Raising a lower bound a few operators at a time: 6 electrons in 6 orbitals of propiolic acid with its C2–C3 bond stretched to 2.45 Å, with one electron added

Propiolic acid (C₃H₂O₂, SMILES C#CC(=O)O, with its heavy atoms numbered from the left), with its C2–C3 bond stretched from 1.44 to 2.45 Å. Bond lengths in Å: C1–C2, C3–O4 1.20. We keep 6 electrons in 6 atom-centred combinations of RHF/6-31G orbitals, and freeze the other 30. They are 1 = p(C3), 2 = p(O4), 3 = sp(C2→C3), 4 = sp(C3→C2), 5 = p(C1), 6 = p(C2).

Let a_p and b_p remove an up and a down electron from orbital p, and E_pq = a_p†a_q + b_p†b_q. Then H = Σ h_pq E_pq + ½ Σ (pq|rs) (E_pq E_rs − δ_qr E_ps) is defined by these rounded integrals, with h_pq = h_qp and (pq|rs) = (qp|rs) = (rs|pq). Any others are set to zero. That can drop small repulsion integrals. With that and the rounding, this H is only a model of the active space. Energies are in millihartree.
h11 = −1821, h22 = −1936, h33 = −2124, h44 = −2022, h55 = −1407, h66 = −1838, h12 = −174, h15 = 3, h16 = −12, h25 = −2, h26 = 3, h34 = −95, h56 = −161
(11|11) = 628, (11|22) = 365, (11|33) = 257, (11|44) = 553, (11|55) = 140, (11|66) = 207, (22|22) = 814, (22|33) = 205, (22|44) = 357, (22|55) = 116, (22|66) = 158, (33|33) = 638, (33|44) = 318, (33|55) = 285, (33|66) = 550, (44|44) = 654, (44|55) = 159, (44|66) = 249, (55|55) = 630, (55|66) = 350, (66|66) = 635
(12|12) = 5, (14|14) = 56, (23|23) = 2, (24|24) = 4, (34|34) = 8, (35|35) = 4, (36|36) = 68, (56|56) = 6
(11|16) = −5, (11|34) = −13, (11|56) = −3, (22|12) = −6, (22|16) = −2, (22|34) = −32, (33|12) = −2, (33|34) = 7, (33|56) = −17, (44|12) = −6, (44|16) = −2, (44|34) = −5, (44|56) = −4, (55|16) = −2, (55|56) = −10, (66|16) = −3, (66|26) = 2, (66|34) = 2, (66|56) = −10
(13|36) = 2, (14|24) = −4, (14|36) = 7, (14|46) = 2, (23|24) = −2, (35|36) = −9, (36|46) = 2

Here we add one electron, and keep the same orbitals and geometry.

E₀ is the lowest energy of this finite-basis H for 7 electrons with total spin 1/2. ⟨H⟩ is linear in the moments γ_pq = ⟨E_pq⟩ and Γ(pq|rs) = ⟨E_pq E_rs⟩ − δ_qr γ_ps, the spin-free one- and two-electron reduced density matrices (RDMs). As H is real, we can take the state to be real, with γ_pq = γ_qp and Γ(pq|rs) = Γ(rs|pq) = Γ(qp|sr). Minimizing ⟨H⟩ over all values of the moments that meet a chosen set of necessary conditions is a semidefinite program, and gives a lower bound (the variational 2-RDM method, or bootstrap).

Our operators are the excitations E_pq, the triplet excitations M_pq = √6 b_p†a_q, the singlet pairs S_pq = b_q a_p + b_p a_q, the triplet pairs T_pq = √6 a_q a_p, the hole pairs S† and T†, and c_p = √2 a_p and c†. The square roots only clear fractions. Averaging a state over all directions of its spin leaves γ and Γ unchanged, so we always do so, for trial states too. Then γ and Γ determine the averages of our operators' products. Normal ordering gives
⟨E_pq†E_rs⟩ = δ_pr γ_qs + Γ(qp|rs)
⟨M_pq†M_rs⟩ = 3δ_pr γ_qs − Γ(qp|rs) − 2Γ(qs|rp)
⟨S_pq†S_rs⟩ = Γ(pr|qs) + Γ(ps|qr)
⟨T_pq†T_rs⟩ = Γ(pr|qs) − Γ(ps|qr)
⟨c_p†c_q⟩ = γ_pq
For holes, replace γ_pq by 2δ_pq − γ_pq, and add 2δ_pq w_rs + 2δ_rs w_pq − δ_ps w_rq − δ_rq w_ps to each Γ(pq|rs), where w = δ − γ.

The N-representability conditions that we impose are:
- Sum rules, two for the number of electrons and one for the total spin: Σ γ_pp = 7, Σ_r Γ(pq|rr) = 6γ_pq and Σ Γ(pq|qp) = −12.
- Box bounds: 0 ≤ γ_pp ≤ 2, 0 ≤ Γ(pp|qq) ≤ 4, and any other γ is within ±1 and Γ within ±2.
- ⟨A†A⟩ ≥ 0 for each single operator A above.
- The square O†O has ⟨O†O⟩ ≥ 0 for every real combination O of the operators in a chosen basis, so that their moment matrix ⟨A†B⟩ is positive semidefinite. It has a block for each type of operator, and the constant 1 counts as type E. Complete blocks give the P (S, T), Q (S†, T†) and G (E, M) conditions.

This H is small enough to diagonalize, so we do that first. To make a trial state, we take the main kets of the exact lowest state, and optimize and round their amplitudes. This trial state, which we don't normalize, gives an upper bound. In its kets, pq creates the singlet pair a_p†b_q† + a_q†b_p†, pp creates a_p†b_p†, and a lone p creates a_p†.
ψ = 50|22 33 55 4⟩ + 48|22 33 56 4⟩ + 40|12 33 55 4⟩ + 37|12 33 56 4⟩ − 37|22 44 56 3⟩ − 31|22 44 55 3⟩ + 24|22 33 66 4⟩ − 23|12 44 56 3⟩ − 20|12 44 55 3⟩ − 20|22 44 66 3⟩ + 18|12 33 66 4⟩ + 13|11 33 55 4⟩ + 12|11 33 56 4⟩ − 12|12 44 66 3⟩ − 7|11 44 56 3⟩ + 6|11 33 66 4⟩ − 6|11 44 55 3⟩ − 4|11 44 66 3⟩ + 4|14 33 55 2⟩ + 4|14 33 56 2⟩ − 4|22 36 44 5⟩ − 4|22 55 66 4⟩ + 3|11 22 55 3⟩ + 3|11 22 56 3⟩ − 3|12 55 66 4⟩ − 2|12 36 44 5⟩ + 2|14 33 66 2⟩ + 2|15 22 33 4⟩
Its energy is U ≈ −7572.653, and its correlation energy, counted from the determinant of its most occupied natural orbitals, is 46. The orbitals hold 0.54, 1.46, 1.70, 1.29, 1.23 and 0.77 electrons, each rounded separately. By the gap we mean U minus the lower bound, and by a gain or loss a rise or fall of the lower bound. We also solve with complete blocks beforehand, and use that bound and E₀ to judge our progress and decide when to stop.

We start from 15 operators, and add 55 by a quick search that, after each solve, takes the candidate with the highest estimated gain per operator. That gives this basis:
Complete blocks: T
Block E: 1, E11, E14, E21, E22, E24, E32, E33, E34, E36, E41, E46, E55, E56, E61, E62, E64, E65, E66
Block M: M32, M33, M42, M56, M61, M62, M65, M66
Block S: all but S15, S23, S25, S26, S35, S36, S45, S46 and S55
Block S†: S12†, S16†, S22†, S33†, S34†, S44†, S55†, S56†, S66†
Block T†: T36†, T46†
Block c†: all but c5†
The bound is then −7674.7.

At each step we look for single operators or small groups that would rule out the current minimizer, and shortlist them, mainly by cheap estimates that use ψ. We try each candidate by solving again, and keep the one that raises the bound most per operator. Those that we show or work through are picked afterwards: the winner, and a sample that favours large gains and violations. Choices are made before rounding, and ties or very near ties are broken arbitrarily. Gains, losses and computed bounds follow from the rounded gaps, so a very small gain or loss shows as zero. Moments, matrix entries, weights and other diagnostics are each rounded from unrounded values, so they can disagree in the last digits, or show as zero when small. Numbers are computed in floating point unless they are called proved. Proved bounds are rounded outwards, and the windows between them come from the printed numbers, as do percentages. By the minimizer we mean the optimal moments, taken near their analytic centre if they aren't unique.

The dual solution is a certificate: it writes ⟨H⟩ as the bound plus nonnegative terms, such as weighted squares. A term's slack is its value in ψ, so the slacks add up to the gap and show where the bound, or ψ, falls short. In a tight certificate, an operator's square can therefore have a large weight only if the operator nearly annihilates ψ. A certificate's split into squares isn't unique, so squares that we quote in different places can come from different splits. If a square averages to −v at the minimizer, forcing it up to zero should raise the bound by about kv²/2, where k is its stiffness. A new operator often gains more than that, since it allows other squares too. One extra solve gives the stiffness of every square: 1/k = gᵀ(∇²Φ)⁻¹g, where g is the gradient of that average with respect to the independent moments, and Φ = −μ Σ log det is the interior-point solver's barrier, summed over the blocks and scalar inequalities, at the central path's point with μ = gap/200.

Step 1. The gap is 102.0. We try 30 candidates, and show 11.
Terms with most slack, taking at most one from each block: the square of E66 + 0.9 E55 + 0.76 E33 − 3.54 + … with weight 389 has 39.
(a) The minimizer has γ25 = −0.19 (−0.01 in ψ; coefficient −4 in ⟨H⟩, counting every term with this moment) and γ66 = 0.91 (0.77 in ψ). For A = T56† and B = T26†,
⟨A†A⟩ = 6 − 3γ55 − 3γ66 + Γ(55|66) − Γ(56|65) = 0
⟨A†B⟩ = −3γ25 + Γ(25|66) − Γ(26|65) = 1.29, ⟨B†B⟩ = 6 − 3γ22 − 3γ66 + Γ(22|66) − Γ(26|62) = 0.55
So O = A − 0.8B has ⟨O†O⟩ = −1.7, against 0.62 in ψ.
Adding T26† and T56† would give the enlarged matrix the lowest eigenvalue −1.0, whose eigenvector's square has stiffness 2.5, which suggests a gain of 1.3. They gain 0.6, though neither helps alone. The new minimizer satisfies this square mainly by moving γ25 from −0.19 to 0.15.
(b) The minimizer has Γ(22|34) = 1.37 (0.67 in ψ; coefficient −64 in ⟨H⟩). For A = E34, B = E22, C = E43 and D = E62,
⟨A†A⟩ = γ44 + Γ(34|43) = 1.19
⟨A†B⟩ = Γ(22|34) = 1.37, ⟨B†B⟩ = γ22 + Γ(22|22) = 2.52
⟨A†C⟩ = Γ(34|34) = 0.10, ⟨B†C⟩ = Γ(22|34) = 1.37, ⟨C†C⟩ = γ33 + Γ(34|43) = 1.50
⟨A†D⟩ = Γ(26|34) = −0.42, ⟨B†D⟩ = Γ(22|26) = −0.17, ⟨C†D⟩ = Γ(26|43) = −0.57, ⟨D†D⟩ = γ22 + Γ(26|62) = 1.12
So O = A − 0.9B + 0.9C + 0.6D has ⟨O†O⟩ = −0.59, against 0.89 in ψ.
Adding E43 would give eigenvalue −0.47 and stiffness 4.9, so we expect 0.5. It gains 41.3.
Gains from other candidates: E23 → 0.2; E51 → 0.0; M16 → 3.4; M22 → 0.0; M44 → 1.4; M55 → 0.2; S45 and S46 → 1.2; S46 → 1.2; S11† → 6.3.
We keep E43, which moves an electron from sp(C2→C3) to sp(C3→C2).

Step 2. The gap is 60.7. We try 29 candidates, and show 9.
(a) The minimizer has γ11 = 0.81 (0.54 in ψ), Γ(12|12) = 0.32 (0.23 in ψ; coefficient 5 in ⟨H⟩), γ22 = 1.486 (1.461 in ψ), Γ(11|11) = 0.21 and Γ(22|22) = 1.00. For O = S22† − 0.5 S11†,
⟨O†O⟩ = [4 − 4γ22 + 2Γ(22|22)] + 0.25[4 − 4γ11 + 2Γ(11|11)] − 2Γ(12|12) = 0.06 + 0.30 − 0.64 = −0.28, against 0.14 in ψ.
Adding S11† would give eigenvalue −0.40 and stiffness 22, so we expect 1.8. It gains 5.7.
(b) The minimizer has Γ(13|32) = 0.89 (−0.72 in ψ; coefficient 0 in ⟨H⟩), γ33 = 1.49, Γ(11|22) = 1.05, Γ(12|21) = 0.16, Γ(12|33) = 1.15 and Γ(33|33) = 1.05. For O = M21 + 0.8 M33,
⟨O†O⟩ = [3γ11 − 2Γ(11|22) − Γ(12|21)] + 0.64[3γ33 − 3Γ(33|33)] − 1.6[Γ(12|33) + 2Γ(13|32)] = 0.17 + 0.84 − 4.69 = −3.68, against 0.74 in ψ.
Adding M21 would give eigenvalue −2.9 and stiffness 0.15, so we expect 0.6. It gains 0.3. The new minimizer satisfies this square mainly by moving Γ(13|32) from 0.89 to −0.39.
(c) The minimizer has Γ(22|34) = 1.12 (0.67 in ψ; coefficient −64 in ⟨H⟩). For A = E34, B = E43, C = E22 and D = E12,
⟨A†A⟩ = γ44 + Γ(34|43) = 0.89
⟨A†B⟩ = Γ(34|34) = 0.00, ⟨B†B⟩ = γ33 + Γ(34|43) = 1.25
⟨A†C⟩ = Γ(22|34) = 1.12, ⟨B†C⟩ = Γ(22|34) = 1.12, ⟨C†C⟩ = γ22 + Γ(22|22) = 2.48
⟨A†D⟩ = Γ(12|43) = 0.65, ⟨B†D⟩ = Γ(12|34) = 0.72, ⟨C†D⟩ = Γ(12|22) = 0.67, ⟨D†D⟩ = γ22 + Γ(12|21) = 1.65
So O = A + 0.8B − 0.6C − 0.4D has ⟨O†O⟩ = −0.23, against 0.28 in ψ.
Adding E12 would give eigenvalue −0.31 and stiffness 10, so we expect 0.5. It gains 12.7.
Gains from other candidates: M44 → 1.1; M46 → 1.0; M52 → 0.1; S36 → 0.7; T24† → 0.8; c5† → 0.5.
We keep E12, which moves an electron from p(O4) to p(C3). The operator E12 − 1.7 E11 takes an electron from the antibonding combination of p(O4) and p(C3), φ2 − 1.7φ1 (where φ_p is orbital p), which holds only 0.04 electrons. So its square averages to only 0.25 in ψ, against 1.9 for E12 alone. The new certificate has E12 in the square of E22 − 0.67 E21 − 0.32 E11 + 0.28 E12 − 1.49 + …, with weight 104, and its cross terms with E12 supply −105 of the coefficient −348 of γ12 in ⟨H⟩.

Step 3. The gap is 48.0. We try 30 candidates.
The off-diagonal moments that lower the minimizer's energy most, relative to ψ, are γ34 = 0.61 (0.45 in ψ; coefficient −190 in ⟨H⟩), Γ(22|34) = 0.97 (0.67 in ψ; coefficient −64 in ⟨H⟩) and Γ(14|14) = −0.23 (−0.03 in ψ; coefficient 56 in ⟨H⟩).
As a check, we then solve for each operator not yet in block E, with these gains: E13 → 0.3; E15 → 0.3; E16 → 5.5; E23 → 0.1; E25 → 0.1; E26 → 0.9; E31 → 1.0; E35 → 2.4; E42 → 0.9; E44 → 0.0; E45 → 0.0; E51 → 0.1; E52 → 0.0; E53 → 0.1; E54 → 0.0; E63 → 1.2.
And for each not yet in block M: M11 → 1.2; M12 → 0.4; M13 → 0.0; M14 → 0.1; M15 → 0.2; M16 → 3.6; M21 → 0.1; M22 → 0.4; M23 → 0.0; M24 → 0.1; M25 → 0.1; M26 → 0.7; M31 → 0.0; M34 → 0.0; M35 → 0.0; M36 → 0.2; M41 → 0.1; M43 → 4.5; M44 → 1.2; M45 → 0.0; M46 → 0.6; M51 → 0.6; M52 → 0.3; M53 → 0.0; M54 → 0.0; M55 → 0.4; M63 → 0.0; M64 → 0.1.
The best of these is also the best of our candidates. We keep E16, which moves an electron from p(C2) to p(C3). The new certificate has E16 in the square of E66 + 0.95 E55 − 0.21 E11 + 0.12 E16 − 1.81 + …, with weight 92, and its cross terms with E16 supply −4.6 of the coefficient −10 of Γ(11|16) in ⟨H⟩.

Step 4. The gap is 42.5. We try 29 candidates, and show 10.
Slack in each block or other part of the certificate, leaving out any that rounds to zero: single operators 3.1, E 22.0, M 5.5, S 6.6, S† 2.5, T 0.9, T† 0.9, c† 1.0.
Terms with most slack: the square of E66 + 0.86 E33 + 0.69 E55 − 3.52 + … with weight 371 has 9; the square of M66 − 0.81 M65 + 0.45 M56 − 0.42 M33 + … with weight 29 has 3.8; the square of S66 − 0.59 S56 − 0.5 S11 + 0.35 S12 + … with weight 21 has 3.5.
(a) The minimizer has γ16 = 0.26 (0.01 in ψ; coefficient −24 in ⟨H⟩) and Γ(12|26) = 0.17 (−0.01 in ψ; coefficient 0 in ⟨H⟩). For A = E21, B = E26 and C = E22,
⟨A†A⟩ = γ11 + Γ(12|21) = 0.95
⟨A†B⟩ = γ16 + Γ(12|26) = 0.43, ⟨B†B⟩ = γ66 + Γ(26|62) = 0.54
⟨A†C⟩ = γ12 + Γ(12|22) = 1.44, ⟨B†C⟩ = γ26 + Γ(22|26) = −0.16, ⟨C†C⟩ = γ22 + Γ(22|22) = 2.54
So O = A − 0.7B − 0.6C has ⟨O†O⟩ = −0.34, against 0.15 in ψ.
Adding E26 would give eigenvalue −0.32 and stiffness 14, so we expect 0.7. It gains 2.0.
(b) The minimizer has Γ(15|61) = 0.39 (−0.25 in ψ; coefficient 0 in ⟨H⟩), γ11 = 0.71, γ66 = 0.86, Γ(11|11) = 0.22, Γ(11|56) = 0.50, Γ(55|66) = 0.75 and Γ(56|65) = 0.48. For O = M56 + 0.7 M11,
⟨O†O⟩ = [3γ66 − 2Γ(55|66) − Γ(56|65)] + 0.49[3γ11 − 3Γ(11|11)] − 1.4[Γ(11|56) + 2Γ(15|61)] = 0.60 + 0.72 − 1.79 = −0.47, against 1.2 in ψ.
Adding M11 would give eigenvalue −1.5 and stiffness 0.18, so we expect 0.2. It gains 2.4.
(c) The minimizer has Γ(13|32) = 0.41 (−0.72 in ψ; coefficient 0 in ⟨H⟩) and Γ(16|52) = 0.41 (−0.39 in ψ; coefficient 0 in ⟨H⟩). For A = M21, B = M33 and C = M56,
⟨A†A⟩ = 3γ11 − 2Γ(11|22) − Γ(12|21) = 0.15
⟨A†B⟩ = −Γ(12|33) − 2Γ(13|32) = −2.06, ⟨B†B⟩ = 3γ33 − 3Γ(33|33) = 1.33
⟨A†C⟩ = −Γ(12|56) − 2Γ(16|52) = −1.55, ⟨B†C⟩ = −Γ(33|56) − 2Γ(35|63) = −0.28, ⟨C†C⟩ = 3γ66 − 2Γ(55|66) − Γ(56|65) = 0.60
So O = A + 0.6B + 0.6C has ⟨O†O⟩ = −3.7, against 0.67 in ψ.
Adding M21 would give eigenvalue −2.9 and stiffness 0.088, so we expect 0.4. It gains 0.7.
Gains from other candidates: M12 and M22 → 4.9; M12, M22 and M44 → 8.0; M22 → 1.0; M26 → 0.5; M43 → 4.7; S11† → 2.8; T16† and T26† → 1.3.
We keep M43, which moves an electron from sp(C2→C3) to sp(C3→C2) and flips its spin. The operator M43 + 1.5 M33 puts an electron into the bonding combination of sp(C3→C2) and sp(C2→C3), φ4 + 1.5φ3, which already holds 1.99 electrons. So its square averages to only 0.065 in ψ, against 2.1 for M43 alone. The new certificate has M43 in the square of M33 + 0.86 M43 − 0.018 M66 + …, with weight 19, and its cross terms with M43 supply 0.61 of the coefficient 4 of Γ(34|66) in ⟨H⟩.

Step 5. The gap is 37.8. We try 29 candidates, and show 7.
(a) The minimizer has γ25 = 0.22 (−0.01 in ψ; coefficient −4 in ⟨H⟩), γ15 = 0.25 (0.01 in ψ; coefficient 6 in ⟨H⟩), γ11 = 0.68, γ12 = 0.80, γ22 = 1.48 and γ55 = 1.23. For O = c2† + 0.6 c1† + 0.4 c5†,
⟨O†O⟩ = [2 − γ22] + 0.36[2 − γ11] + 0.16[2 − γ55] − 1.2γ12 − 0.8γ25 − 0.48γ15 = 0.520 + 0.475 + 0.123 − 0.960 − 0.176 − 0.120 = −0.138, against 0.18 in ψ.
Adding c5† would give eigenvalue −0.33 and stiffness 17, so we expect 0.9. It gains 0.7.
(b) The minimizer has Γ(36|54) = −0.42 (−0.20 in ψ; coefficient 0 in ⟨H⟩) and Γ(35|63) = −0.55 (−0.79 in ψ; coefficient −18 in ⟨H⟩). For A = M65, B = M66, C = M34 and D = M33,
⟨A†A⟩ = 3γ55 − 2Γ(55|66) − Γ(56|65) = 1.74
⟨A†B⟩ = 3γ56 − 3Γ(56|66) = 1.62, ⟨B†B⟩ = 3γ66 − 3Γ(66|66) = 1.87
⟨A†C⟩ = −Γ(34|56) − 2Γ(36|54) = 0.34, ⟨B†C⟩ = −Γ(34|66) − 2Γ(36|64) = −0.38, ⟨C†C⟩ = 3γ44 − 2Γ(33|44) − Γ(34|43) = 0.75
⟨A†D⟩ = −Γ(33|56) − 2Γ(35|63) = −0.31, ⟨B†D⟩ = −Γ(33|66) − 2Γ(36|63) = 0.37, ⟨C†D⟩ = 3γ34 − 3Γ(33|34) = 0.21, ⟨D†D⟩ = 3γ33 − 3Γ(33|33) = 1.27
So O = A − B − 0.8C + 0.5D has ⟨O†O⟩ = −0.83, against 0.77 in ψ.
Adding M34 would give eigenvalue −0.39 and stiffness 7.5, so we expect 0.6. It gains 2.9.
Gains from other candidates: E13 → 0.4; M21 → 0.6; M22 → 1.4; S36 → 0.7; T16† and T26† → 1.1.
We keep M34, which moves an electron from sp(C3→C2) to sp(C2→C3) and flips its spin.

Step 6. The gap is 34.9. We try 31 candidates, and show 12.
(a) The minimizer has Γ(15|66) = 0.20 (0.00 in ψ; coefficient 0 in ⟨H⟩) and Γ(16|66) = 0.14 (0.00 in ψ; coefficient −6 in ⟨H⟩). For A = M56, B = M16 and C = M66,
⟨A†A⟩ = 3γ66 − 2Γ(55|66) − Γ(56|65) = 0.54
⟨A†B⟩ = −2Γ(15|66) − Γ(16|65) = −0.54, ⟨B†B⟩ = 3γ66 − 2Γ(11|66) − Γ(16|61) = 1.12
⟨A†C⟩ = −3Γ(56|66) = −0.95, ⟨B†C⟩ = −3Γ(16|66) = −0.43, ⟨C†C⟩ = 3γ66 − 3Γ(66|66) = 1.85
So O = A + 0.6B + 0.6C has ⟨O†O⟩ = −0.49, against 0.63 in ψ.
Adding M16 would give eigenvalue −0.35 and stiffness 8.2, so we expect 0.5. It gains 1.8.
(b) The minimizer has Γ(24|42) = −0.49 (−0.89 in ψ; coefficient 4 in ⟨H⟩) and Γ(23|46) = 0.21 (0.00 in ψ; coefficient 0 in ⟨H⟩). For A = T24†, B = T36† and C = T46†,
⟨A†A⟩ = 6 − 3γ22 − 3γ44 + Γ(22|44) − Γ(24|42) = 0.15
⟨A†B⟩ = Γ(23|46) − Γ(26|43) = 0.39, ⟨B†B⟩ = 6 − 3γ33 − 3γ66 + Γ(33|66) − Γ(36|63) = 0.75
⟨A†C⟩ = 3γ26 + Γ(24|46) − Γ(26|44) = 0.39, ⟨B†C⟩ = −3γ34 + Γ(34|66) − Γ(36|64) = −0.94, ⟨C†C⟩ = 6 − 3γ44 − 3γ66 + Γ(44|66) − Γ(46|64) = 1.19
So O = A − 0.9B − 0.7C has ⟨O†O⟩ = −1.1, against 0.59 in ψ.
Adding T24† would give eigenvalue −0.48 and stiffness 4.1, so we expect 0.5. It gains 0.4.
(c) The minimizer has Γ(13|32) = 0.50 (−0.72 in ψ; coefficient 0 in ⟨H⟩), γ11 = 0.64, γ33 = 1.57, Γ(11|22) = 0.69, Γ(12|21) = 0.38, Γ(12|33) = 1.34 and Γ(33|33) = 1.18. For O = M21 + 0.8 M33,
⟨O†O⟩ = [3γ11 − 2Γ(11|22) − Γ(12|21)] + 0.64[3γ33 − 3Γ(33|33)] − 1.6[Γ(12|33) + 2Γ(13|32)] = 0.16 + 0.75 − 3.74 = −2.83, against 0.74 in ψ.
Adding M21 would give eigenvalue −3.0 and stiffness 0.074, so we expect 0.3. It gains 1.0.
Gains from other candidates: M11 → 2.1; M12, M22 and M44 → 5.2; M22 → 1.0; M44 → 1.0; M52 → 0.2; S11† → 0.7; T15† and T16† → 0.1; T45† → 0.0; c5† → 0.3.
We keep M11, which flips the spin in p(C3). The new certificate has M11 in the square of M66 + 0.68 M56 − 0.68 M65 + 0.04 M11 + …, with weight 34.

Step 7. The gap is 32.8. We try 29 candidates, and show 11.
(a) The minimizer has Γ(14|14) = −0.21 (−0.03 in ψ; coefficient 56 in ⟨H⟩) and Γ(14|24) = −0.08 (0.02 in ψ; coefficient −8 in ⟨H⟩). For A = S44†, B = S12† and C = S11†,
⟨A†A⟩ = 4 − 4γ44 + 2Γ(44|44) = 0.12
⟨A†B⟩ = 2Γ(14|24) = −0.15, ⟨B†B⟩ = 2 − γ11 − γ22 + Γ(11|22) + Γ(12|21) = 0.98
⟨A†C⟩ = 2Γ(14|14) = −0.41, ⟨B†C⟩ = −2γ12 + 2Γ(11|12) = −1.28, ⟨C†C⟩ = 4 − 4γ11 + 2Γ(11|11) = 1.80
So O = A + 0.8B + 0.7C has ⟨O†O⟩ = −0.62, against 0.026 in ψ.
Adding S11† would give eigenvalue −0.35 and stiffness 14, so we expect 0.9. It gains 1.2.
(b) The minimizer has Γ(45|64) = 0.61 (−0.60 in ψ; coefficient 0 in ⟨H⟩), γ44 = 1.28, γ55 = 1.23, γ66 = 0.82, Γ(44|44) = 0.61, Γ(44|56) = 1.23, Γ(55|66) = 0.69, Γ(56|56) = 0.29 and Γ(56|65) = 0.54. For O = M44 + M56 + 0.8 M65,
⟨O†O⟩ = [3γ44 − 3Γ(44|44)] + [3γ66 − 2Γ(55|66) − Γ(56|65)] + 0.64[3γ55 − 2Γ(55|66) − Γ(56|65)] − 3.6[Γ(44|56) + 2Γ(45|64)] − 4.8Γ(56|56) = 2.01 + 0.54 + 1.13 − 8.82 − 1.39 = −6.53, against 2.3 in ψ.
Adding M44 would give eigenvalue −2.6 and stiffness 0.036, so we expect 0.1. It gains 1.0.
(c) The minimizer has Γ(45|64) = 0.61 (−0.60 in ψ; coefficient 0 in ⟨H⟩). For A = T45† and B = T46†,
⟨A†A⟩ = 6 − 3γ44 − 3γ55 + Γ(44|55) − Γ(45|54) = 0.86
⟨A†B⟩ = −3γ56 + Γ(44|56) − Γ(45|64) = −2.05, ⟨B†B⟩ = 6 − 3γ44 − 3γ66 + Γ(44|66) − Γ(46|64) = 1.16
So O = A + 0.9B has ⟨O†O⟩ = −1.9, against 0.11 in ψ.
Adding T45† would give eigenvalue −1.1 and stiffness 0.25, so we expect 0.2. It gains 0.0. The new minimizer satisfies this square mainly by moving Γ(45|64) from 0.61 to −0.67.
Gains from other candidates: E42 → 1.6; M12, M22 and M44 → 4.2; M22 → 0.7; M36 → 0.1; M46 → 0.1; S36 → 0.6; S46 → 0.3; T14† → 0.5.
We keep E42, which moves an electron from p(O4) to sp(C3→C2). The operator E42 − 1.7 E41 takes an electron from the antibonding combination of p(O4) and p(C3), φ2 − 1.7φ1, which holds only 0.04 electrons. So its square averages to only 0.071 in ψ, against 0.57 for E42 alone. The new certificate has E42 in the square of E41 + 0.45 E14 + 0.34 E24 − 0.24 E42 + …, with weight 30, and its cross terms with E42 supply −6.7 of the coefficient −8 of Γ(14|24) in ⟨H⟩.

Step 8. The gap is 31.2. We try 29 candidates, and show 7.
Slack by part: single operators 2.2, E 16.2, M 5.9, S 3.6, S† 2.1, T 1.0, T† 0.2.
Off the diagonal, the energy is lowered most by γ34 = 0.50 (0.45 in ψ; coefficient −190 in ⟨H⟩), Γ(22|34) = 0.80 (0.67 in ψ; coefficient −64 in ⟨H⟩), Γ(14|41) = −0.53 (−0.40 in ψ; coefficient 56 in ⟨H⟩) and Γ(36|36) = −0.11 (−0.04 in ψ; coefficient 68 in ⟨H⟩).
add | lowest eigenvector of the enlarged matrix | eigenvalue −v | eigenvector's square in ψ | k | kv²/2 | gain
E26 | 0.7 E26 + 0.4 E34 + 0.3 E16 − 0.3 E21 + … | −0.45 | 0.045 | 6.3 | 0.6 | 0.8
M12, M22, M44 | 0.5 M56 + 0.5 M22 + 0.4 M65 + 0.4 M44 + … | −4.6 | 0.37 | 0.029 | 0.3 | 4.0
M21 | 0.7 M21 + 0.5 M33 + 0.3 M65 + 0.2 M56 + … | −2.3 | 0.24 | 0.070 | 0.2 | 1.5
M22 | 0.6 M22 + 0.5 M56 + 0.5 M65 + 0.2 M11 + … | −2.6 | 0.27 | 0.032 | 0.1 | 0.5
M44 | 0.6 M44 + 0.6 M56 + 0.5 M65 + 0.2 M34 + … | −2.6 | 0.61 | 0.034 | 0.1 | 1.1
S23 | 0.8 S13 − 0.6 S23 − 0.1 S14 + … | −1.1 | 0.09 | 0.24 | 0.1 | 0.2
S26† | 0.7 S26† + 0.6 S44† + 0.3 S16† + 0.2 S22† + … | −0.47 | 0.053 | 2.7 | 0.3 | 0.4
We keep M21, which moves an electron from p(C3) to p(O4) and flips its spin. To see why M21 and M11 go together, note that M21|11 33 56 4⟩ = −M11|12 33 56 4⟩. These kets have amplitudes 12 and 37 in ψ, so they cancel in M21 + 0.32 M11. Its square averages to 0.0087 in ψ, against 0.17 for M21 alone. The new certificate has M21 in the square of M21 + 0.34 M11 + 0.18 M34 + 0.03 M61 + …, with weight 14.

Step 9. The gap is 29.66. We try 29 candidates, and show 8.
Terms with most slack: the square of E66 + 0.69 E33 + 0.66 E55 − 3.04 + … with weight 447 has 5; the square of M66 + 0.75 M43 + 0.74 M56 − 0.73 M65 + … with weight 12 has 2.9; the square of S66 + 0.83 S12 − 0.82 S11 − 0.59 S56 + … with weight 10 has 2.0.
add | eigenvector | −v | in ψ | k | kv²/2 | gain
E31 | 0.7 E31 + 0.4 E41 + 0.3 E36 − 0.3 E32 + … | −0.23 | 0.10 | 32 | 0.85 | 1.48
E45 | 0.7 E45 − 0.7 E46 − 0.2 E42 − 0.1 E32 + … | −1.1 | 0.04 | 0.21 | 0.13 | 0.00
E63 | 0.5 E41 − 0.4 E42 + 0.4 E63 − 0.4 E64 + … | −0.15 | 0.22 | 4.9 | 0.06 | 1.48
M44 | 0.6 M44 + 0.6 M56 + 0.5 M65 + 0.2 M34 + … | −2.5 | 0.58 | 0.034 | 0.11 | 1.24
M46 | 0.6 M32 − 0.6 M46 + 0.5 M42 | −0.57 | 0.27 | 2.4 | 0.39 | 0.51
M52 | 0.7 M52 + 0.6 M62 + 0.3 M56 + 0.2 M33 + … | −0.51 | 0.11 | 0.077 | 0.01 | 0.10
S36 | 0.8 S14 − 0.5 S36 − 0.4 S24 + 0.03 S13 | −0.16 | 0.15 | 44 | 0.56 | 0.85
S46 | 0.8 S14 − 0.5 S24 − 0.4 S46 + 0.3 S13 | −0.072 | 0.12 | 58 | 0.15 | 0.42
We keep E31, which moves an electron from p(C3) to sp(C2→C3). The operator E31 + 0.6 E41 puts an electron into the bonding combination of sp(C2→C3) and sp(C3→C2), φ3 + 0.6φ4, which already holds 1.99 electrons. So its square averages to only 0.0057 in ψ, against 0.072 for E31 alone. The new certificate has E31 in the square of E41 + 0.62 E36 + 0.5 E14 + 0.35 E31 + …, with weight 16.

Step 10. The gap is 28.18. We try 29 candidates, and show 9.
(a) The minimizer has γ26 = −0.11 (−0.01 in ψ; coefficient 6 in ⟨H⟩) and Γ(26|34) = 0.20 (0.00 in ψ; coefficient 0 in ⟨H⟩). For A = T36†, B = T23† and C = T46†,
⟨A†A⟩ = 6 − 3γ33 − 3γ66 + Γ(33|66) − Γ(36|63) = 0.73
⟨A†B⟩ = 3γ26 + Γ(23|36) − Γ(26|33) = −0.30, ⟨B†B⟩ = 6 − 3γ22 − 3γ33 + Γ(22|33) − Γ(23|32) = 0.29
⟨A†C⟩ = −3γ34 + Γ(34|66) − Γ(36|64) = −0.93, ⟨B†C⟩ = Γ(24|36) − Γ(26|34) = −0.20, ⟨C†C⟩ = 6 − 3γ44 − 3γ66 + Γ(44|66) − Γ(46|64) = 1.17
So O = A + 0.9B + 0.8C has ⟨O†O⟩ = −0.60, against 0.24 in ψ.
Adding T23† would give eigenvalue −0.25 and stiffness 14, so we expect 0.44. It gains 0.45.
(b) The minimizer has Γ(11|22) = 0.64 (0.49 in ψ) and Γ(11|11) = 0.12 (0.06 in ψ). For A = M21, B = M11, C = M12 and D = M34,
⟨A†A⟩ = 3γ11 − 2Γ(11|22) − Γ(12|21) = 0.198
⟨A†B⟩ = −3Γ(11|12) = −0.485, ⟨B†B⟩ = 3γ11 − 3Γ(11|11) = 1.49
⟨A†C⟩ = −3Γ(12|12) = −0.50, ⟨B†C⟩ = 3γ12 − 3Γ(11|12) = 1.94, ⟨C†C⟩ = 3γ22 − 2Γ(11|22) − Γ(12|21) = 2.76
⟨A†D⟩ = −Γ(12|34) − 2Γ(14|32) = −0.15, ⟨B†D⟩ = −Γ(11|34) − 2Γ(13|41) = −0.10, ⟨C†D⟩ = −Γ(12|43) − 2Γ(13|42) = 0.07, ⟨D†D⟩ = 3γ44 − 2Γ(33|44) − Γ(34|43) = 0.84
So O = A + 0.9B − 0.4C + 0.3D has ⟨O†O⟩ = −0.11, against 0.043 in ψ.
Adding M12 would give eigenvalue −0.13 and stiffness 31, so we expect 0.26. It gains 0.97.
Gains from other candidates: E26 → 1.20; E45 → 0.00; E63 → 1.25; M22 → 0.38; M44 → 1.30; S11† → 0.96; S23† and S36† → 0.29.
We keep M44, which flips the spin in sp(C3→C2). The operator M44 + 1.5 M34 puts an electron into the bonding combination of sp(C3→C2) and sp(C2→C3), φ4 + 1.5φ3, which already holds 1.99 electrons. So its square averages to only 0.067 in ψ, against 2.1 for M44 alone. The new certificate has M44 in the square of M33 + 0.78 M34 + 0.77 M43 + 0.59 M44 + 0.23 M21 + …, with weight 8.5, and its cross terms with M44 supply −4.6 of the coefficient −8 of Γ(14|42) in ⟨H⟩.

Step 11. The gap is 26.88. We try 31 candidates, and show 9.
add | eigenvector | −v | in ψ | k | kv²/2 | gain
E23 | 0.6 E32 + 0.6 E41 − 0.3 E31 − 0.2 E23 + … | −0.014 | 0.035 | 210 | 0.02 | 0.14
E26 | 0.6 E26 + 0.5 E34 − 0.4 E33 + 0.3 E22 + … | −0.40 | 0.026 | 10 | 0.80 | 1.08
E35 | 0.7 E35 + 0.4 E24 + 0.3 E14 + 0.3 E46 + … | −0.45 | 0.079 | 0.18 | 0.02 | 1.20
E63 | 0.6 E41 + 0.6 E36 + 0.3 E31 + 0.3 E63 + … | −0.070 | 0.13 | 78 | 0.19 | 1.49
M22 | 0.6 M22 + 0.6 M56 + 0.3 M11 + 0.3 M61 + … | −0.89 | 0.16 | 0.13 | 0.05 | 0.76
M26 | 0.6 M26 + 0.5 M56 − 0.4 M34 + 0.3 M33 + … | −0.71 | 0.28 | 2.0 | 0.50 | 0.79
M55 | 0.6 M55 + 0.6 M21 + 0.3 M61 + 0.2 M65 + … | −0.74 | 0.067 | 0.26 | 0.07 | 0.90
S46 | 0.9 S14 − 0.4 S24 − 0.2 S46 − 0.04 S13 | −0.023 | 0.046 | 240 | 0.06 | 0.18
S23†, S36† | 0.7 S23† − 0.7 S36† | −0.27 | 0.11 | 14 | 0.51 | 0.32
We keep E63, which moves an electron from sp(C2→C3) to p(C2).
A wider check afterwards shows that we missed S55, which would have gained 2.00.

Step 12. The gap is 25.39. We try 30 candidates, and show 6.
add | eigenvector | −v | in ψ | k | kv²/2 | gain
E25, E26 | 0.6 E26 − 0.5 E25 + 0.3 E22 − 0.3 E21 + … | −0.62 | 0.023 | 0.22 | 0.04 | 1.08
E26 | 0.6 E26 + 0.4 E34 − 0.4 E33 + 0.3 E22 + … | −0.40 | 0.025 | 9.3 | 0.74 | 1.08
E35 | 0.7 E35 + 0.3 E46 + 0.3 E24 − 0.3 E36 + … | −0.34 | 0.069 | 0.23 | 0.01 | 1.81
M16 | 0.9 M56 + 0.3 M66 + 0.3 M16 + 0.1 M65 + … | −0.14 | 0.18 | 18 | 0.18 | 0.36
M22 | 0.6 M22 + 0.6 M56 + 0.3 M61 + 0.3 M11 + … | −1.0 | 0.18 | 0.12 | 0.06 | 0.76
S26 | 0.6 S12 − 0.5 S26 − 0.4 S22 − 0.3 S66 + … | −0.26 | 0.13 | 8.8 | 0.30 | 0.78
We keep E35, which moves an electron from p(C1) to sp(C2→C3).

In tables, O combines the new operators, and perhaps some already in the basis, so that its square has a negative average at the minimizer.

Steps 13 to 20, showing only what we keep:
step | gap | add | O | ⟨O†O⟩ | in ψ | gain
13 | 23.58 | E26 | E34 + 0.9 E26 + 0.5 E16 − 0.4 E33 | −0.65 | 0.091 | 0.99
14 | 22.59 | M12 | M56 + 0.8 M11 − 0.6 M12 + 0.5 M66 | −0.13 | 0.027 | 0.95
15 | 21.64 | M22 | M56 + 0.7 M22 + 0.6 M65 | −1.4 | 0.75 | 0.93
16 | 20.71 | S55 | S55 − S56 + 0.8 S16 | −0.21 | 0.15 | 0.95
17 | 19.76 | S11† | S12† + 0.9 S33† + 0.7 S11† | −0.11 | 0.010 | 0.79
18 | 18.97 | E53 | E53 + 0.9 E41 + 0.8 E63 | −0.41 | 0.19 | 0.51
19 | 18.46 | T16†, T56† | T56† + 0.1 T16† | −0.046 | 0.026 | 0.93
20 | 17.53 | S26 | S34 − 0.8 S44 − 0.7 S16 + 0.6 S26 − 0.4 S33 | −0.14 | 0.076 | 0.27

At step 20 we also tried adding many operators at once and pruning them, but got no better small group. With 21 operators added, the bound is −7589.91 and the gap is 17.26. We stop here, after trying two more steps and undoing them, because they gain little per operator. The first one's best candidate, S26†, would gain only 0.23. Adding many operators at once and pruning them gives no better small group.

To judge what completing one block would gain, we can add up kv²/2 over the negative eigenvectors that it would have at the last minimizer:
block | lowest eigenvalue | Σ kv²/2 | gain
E | −0.35 | 0.03 | 1.28
M | −1.2 | 0.02 | 1.96
S | −0.42 | <0.01 | 0.18
S† | −0.29 | 0.01 | 1.22
T† | −0.36 | 0.14 | 1.19
Completing every block, which gives all of P, Q and G, would leave a gap of 12.10. Adding the T1 and T2 conditions as well, ⟨O†O + OO†⟩ ≥ 0 for every cubic O, would leave 2.513.

To see which of the first 18 choices still matter, we take each out of the final basis in turn:
operators | gain when added | loss if removed now
E43 | 41.3 | 23.9
E12 | 12.7 | 3.68
E16 | 5.5 | 2.27
M43 | 4.7 | 1.90
M34 | 2.9 | 2.72
M11 | 2.1 | 2.24
E42 | 1.6 | 0.63
M21 | 1.5 | 1.67
E31 | 1.48 | 1.54
M44 | 1.30 | 2.07
E63 | 1.49 | 1.11
E35 | 1.81 | 1.12
E26 | 0.99 | 0.59
M12 | 0.95 | 0.99
M22 | 0.93 | 1.04
S55 | 0.95 | 0.37
S11† | 0.79 | 0.77
E53 | 0.51 | 0.59

The sum-of-squares certificate for the conditions that we chose, rounded to rational numbers and verified in exact arithmetic, proves E₀ ≥ −7589.92. These are some of its main squares:
weight | operator | slack
441 | E66 + 0.67 E33 + 0.59 E55 − 2.84 + … | 3.1
156 | E55 − 0.45 E56 + 0.34 E22 − 1.97 + … | 0.7
94 | E22 − 0.59 E21 + 0.25 E12 − 1.36 + … | 1.1
40 | M66 − 0.75 M65 + 0.47 M56 + 0.15 M43 + … | 1.3
25 | M21 + 0.52 M11 − 0.49 M12 − 0.49 M22 + … | 0.7
18 | S12† + 0.8 S11† + 0.62 S44† + 0.32 S34† + … | 0.3
The sum E55 + E66 counts the electrons in p(C1) and p(C2) together, and that number fluctuates much less than its parts: its variance is 0.0061 in ψ, against 0.34 for E66 alone.

With the trial state, we have proved −7589.92 ≤ E₀ ≤ −7572.65, a window of 17.27, or 38% of ψ's correlation energy. Our earlier diagonalization gave E₀ ≈ −7574.19, so the lower bound is off by 15.73 and the upper by 1.54.